Cutting a seven-site cluster with 10 bonds into fragments: lower bounds in the attractive Hubbard model

The seven sites have one orbital each, and the 10 bonds are 1–2–3–4–5–6, 1–5, 1–6, 2–7, 3–5 and 5–7. The Hamiltonian is H = −t Σ hᵢⱼ + U Σ nᵢ↑nᵢ↓, where hᵢⱼ = Σσ (c†ᵢσ cⱼσ + h.c.) hops along a bond. Here t = 1 and U = −4, so energies are in units of t.

We bound E₀, the lowest energy of this finite lattice model with eight electrons, using interacting pieces of at most six sites.

Bounds are rounded outwards (lower ones down, upper ones up). Gaps and percentages come from the printed numbers.

From above, the best determinant found gives −19.812 and a Lanczos vector of spin 0 over 1225 determinants gives E₀ ≤ −20.908, with a hopping energy of −8.09. For a lower bound, put xᵢ = nᵢ − 1 and qᵢ = xᵢ²/2. Since Σxᵢ = 1, the on-site terms equal −4Σqᵢ − 2, and any multiple μ(Σxᵢ − 1) can be subtracted. If H is cut into pieces, E₀ is at least the sum of their lowest eigenvalues, each taken over all electron numbers N and spins S (Anderson's bound).

Start with the bonds. Each term is shared equally among those of the 10 pieces that contain it. Here μ = 1.8, which leaves a constant of −0.2. Like pieces share a row.

piece | how many | N, S | energy ≥
−h₁₂ − (4/3)(q₁ + q₂) − 0.6(x₁ + x₂) | 2 | 2, 0 | −2.775
−h₁₅ − (4/3)q₁ − 0.8q₅ − 0.6x₁ − 0.36x₅ | 2 | 2, 0 | −2.627
−h₁₆ − (4/3)q₁ − 2q₆ − 0.6x₁ − 0.9x₆ | 3 | 4, 0 | −3.167
−h₄₅ − 2q₄ − 0.8q₅ − 0.9x₄ − 0.36x₅ | 3 | 2, 0 | −2.947

So E₀ ≥ −0.2 − 2×2.775 − 2×2.627 − 3×3.167 − 3×2.947 = −29.346. The pieces' ground states disagree: ⟨q₁⟩ is 0.319 in {1, 5} but 0.500 in {1, 6} (the symmetry-averaged trial state has 0.376). Moving a little of a term to the piece where it contributes the higher energy raises the sum.

The next table tunes the shares, then adds a free-electron piece that spans the whole graph (its minimum is −Σ|one-electron levels|), and then lets overlapping pieces trade terms Sᵢ·Sⱼ, xᵢxⱼ and longer hops that cancel in the sum. Each entry has its own tuned μ. A piece that lies inside a larger one is dropped.

pieces | how many | sites in each | equal | tuned | free piece | trades | gap/hopping energy | seconds
bonds | 10 | 2 | −29.044 | −28.744 | −24.146 | −24.146 | 40% | 0.5
stars (a site and its neighbours) | 5 | 3–6 | −23.208 | −21.753 | −21.647 | −21.388 | 5.9% | 3.7
connected triples | 18 | 3 | −25.597 | −22.989 | −22.407 | −22.208 | 16% | 2.0
triangles and squares | 5 | 3–4 | −23.118 | −22.295 | −22.250 | −22.150 | 15% | 0.6
connected sets of four | 24 | 4 | −24.222 | −21.909 | −21.857 | −21.605 | 8.6% | 6.6
fused triangles and squares (joined in pairs where they share a bond) | 5 | 5 | −22.066 | −21.469 | −21.461 | −21.341 | 5.4% | 3.0

For the fused triangles and squares, the three steps remove 52%, 1% and 10% of the equal shares' gap.

Here is a whole certificate on the fused triangles and squares, with the shares from the column “tuned” rounded. Here μ = 0.45, which leaves a constant of −1.55. Copies are images under the symmetry (1↔3, 4↔6). A piece's slack is its mean in the symmetry-averaged trial state less its bound.

piece | copies | N, S | energy ≥ | slack
−0.04h₁₂ − 0.05h₁₅ − 0.12h₂₃ − 0.27h₃₄ − 0.18h₃₅ − 0.22h₄₅ + 0.02q₁ − 0.15q₂ − 1.16q₃ − 0.97q₄ − 0.35q₅ + 0.01x₁ − 0.01x₂ − 0.11x₃ − 0.1x₄ − 0.05x₅ | 2 | 6, 0 | −1.800 | 0.052
−0.67(h₁₂ + h₂₃) − 0.27(h₁₅ + h₃₅) − 0.98h₂₇ − 0.56h₅₇ − 0.38(q₁ + q₃) − 4.02q₂ + 0.28q₅ − 3.6q₇ − 0.01(x₁ + x₃) − 0.37x₂ + 0.11x₅ − 0.31x₇ | 1 | 8, 0 | −6.158 | 0.124
−0.17h₁₂ − 0.5h₁₅ − 0.73h₁₆ − 0.01h₂₇ − 0.78h₅₆ − 0.22h₅₇ − 2.48q₁ + 0.16q₂ − 1.79q₅ − 3.03q₆ − 0.2q₇ − 0.34x₁ − 0.03x₂ − 0.23x₅ − 0.35x₆ − 0.07x₇ | 2 | 7, 1/2 | −5.091 | 0.176

So E₀ ≥ −1.55 − 2×1.800 − 6.158 − 2×5.091 = −21.490. The slacks of all copies add up to 0.580, which is this certificate's gap up to rounding, and 61% of that lies in the piece on {1, 2, 5, 6, 7} and its image. The best entry in the table of all the cuts gives −21.341 ≤ E₀ ≤ −20.908.